The mixture A₄B₂C in a three-dimensional trap, with Gaussian forces

Four bosons A of mass 1, two bosons B of mass 3 and one particle C of mass 1 move in ℝ³, each with p²/2m + ½mx² (ħ = ω = 1). A pair at distance r has V = −exp(−r²) for AA, V = −0.5 exp(−r²) for AB, V = −0.5 exp(−r²) for AC, V = 0.5 exp(−r²) for BB and V = −exp(−r²) for BC. E is the ground-state energy.

Bounds, including those on the pairs' levels, are rounded outwards (lower ones down, upper ones up). The gap and percentages come from the printed numbers.

The total mass is 4 + 6 + 1 = 11. Post's identity makes H − 3/2 a sum of pair terms ½wp² + ½kr² + V, with k = mm′/11 and w = (m + m′)²/(11mm′). Bazley's projection certifies their levels.
pair | number | k | w | √(wk) | first order | level ≥
AA | 6 | 1/11 | 4/11 | 0.1818 | 0.2727 − 0.1925 | −0.0303
AB | 8 | 3/11 | 16/33 | 0.36364 | 0.5455 − 0.1403 | 0.3879
AC | 4 | 1/11 | 4/11 | 0.1818 | 0.2727 − 0.0962 | 0.1496
BB | 1 | 9/11 | 4/11 | 0.54545 | 0.8182 + 0.2324 | 1.0369
BC | 2 | 3/11 | 16/33 | 0.36364 | 0.5455 − 0.2806 | 0.1962
So E ≥ 1.5 − 6 × 0.0303 + 8 × 0.3879 + 4 × 0.1496 + 1.0369 + 2 × 0.1962 = 6.4491.

The internal kinetic energy of A₄ and B₂ can be reshared, since any normalized mix of pᵢ − P/N, pⱼ − P′/N′ and two species' relative momentum is conjugate to r, with P and P′ their total momenta. A share s from N bosons of total mass M gives like pairs w = 4s/M, and n unlike pairs √w = Σ√(s(N − 1)²/Mn) + √((M + M′)²/11MM′n). A gives 0.55 (was 4/11) to AA, 0.36 (was 6/11) to AB and 0.09 (was 1/11) to AC; B gives 0.52 (was 4/11) to AB, 0.29 (was 6/11) to BB and 0.19 (was 1/11) to BC (0.70 s to optimize).
pair | w, rounded down | √(wk) | first order | level ≥
AA | 0.55 × 1 ≥ 0.55000 | 0.2236 | 0.3354 − 0.1554 | 0.1043
AB | [√(0.36 × 9/32) + √(0.52 × 1/48) + √(25/528)]² ≥ 0.40944 | 0.33416 | 0.5012 − 0.1506 | 0.3311
AC | [√(0.09 × 9/16) + √(25/176)]² ≥ 0.36227 | 0.18148 | 0.2722 − 0.0964 | 0.1488
BB | 0.29 × 2/3 ≥ 0.19333 | 0.3977 | 0.5966 + 0.2760 | 0.8548
BC | [√(0.19 × 1/12) + √(49/132)]² ≥ 0.54037 | 0.38389 | 0.5758 − 0.2677 | 0.2445
Now E ≥ 1.5 + 6 × 0.1043 + 8 × 0.3311 + 4 × 0.1488 + 0.8548 + 2 × 0.2445 = 6.7136.

From above take exp(−½Σar²), with a = 0.19 for AA, 0.36 for AB, 0.14 for AC, 0.71 for BB and 0.43 for BC. A pair has ⟨r²⟩ = (3/2)R and ⟨exp(−r²)⟩ = (1 + R)^(−3/2), where R is its resistance in a network of conductances a. Modes within A have stiffness 4 × 0.19 + 2 × 0.36 + 1 × 0.14 = 1.62 and within B have stiffness 4 × 0.36 + 2 × 0.71 + 1 × 0.43 = 3.29. Energies are rounded up.
pair | R | (3/4)a(1/m + 1/m′) | (3/4)kR | ⟨V⟩ | all such pairs
AA | 2/1.62 ≈ 1.23457 | 0.28500 | 0.08418 | −0.29937 | 0.41886
AB | (3/4)/1.62 + (1/2)/3.29 + 1/3.219 ≈ 0.9256 | 0.36000 | 0.18933 | −0.18712 | 2.89768
AC | (3/4)/1.62 + 1/1.22225 ≈ 1.2811 | 0.21000 | 0.08735 | −0.14512 | 0.60892
BB | 2/3.29 ≈ 0.607903 | 0.35500 | 0.37304 | 0.24524 | 0.97328
BC | (1/2)/3.29 + 1/1.3288 ≈ 0.9045 | 0.43000 | 0.18502 | −0.38047 | 0.46910
With the centre of mass, E ≤ 6.8679.

So 6.7136 ≤ E ≤ 6.8679. The gap 0.1543 is 3.2% of the trial state's Σ|⟨V⟩| = 4.88, and resharing closed 63% of Post's. Gaussians of the unrounded widths overshoot the reshared levels by totals of 0.0878 for AA, 0.0231 for AB, 0.0220 for AC, 0.0020 for BB and 0.0162 for BC, leaving 0.0032 for the trial state's extra kinetic energy and rounding. Attraction wins, as E is below the free 10.5.

Changing only AB gives:
V for AB | A's share to AB | Post | reshared | upper
0.5 exp(−r²) | 0.19 | 8.701 | 9.284 | 9.506
−0.25 exp(−r²) | 0.32 | 7.113 | 7.443 | 7.591
−exp(−r²) | 0.445 | 4.915 | 5.112 | 5.298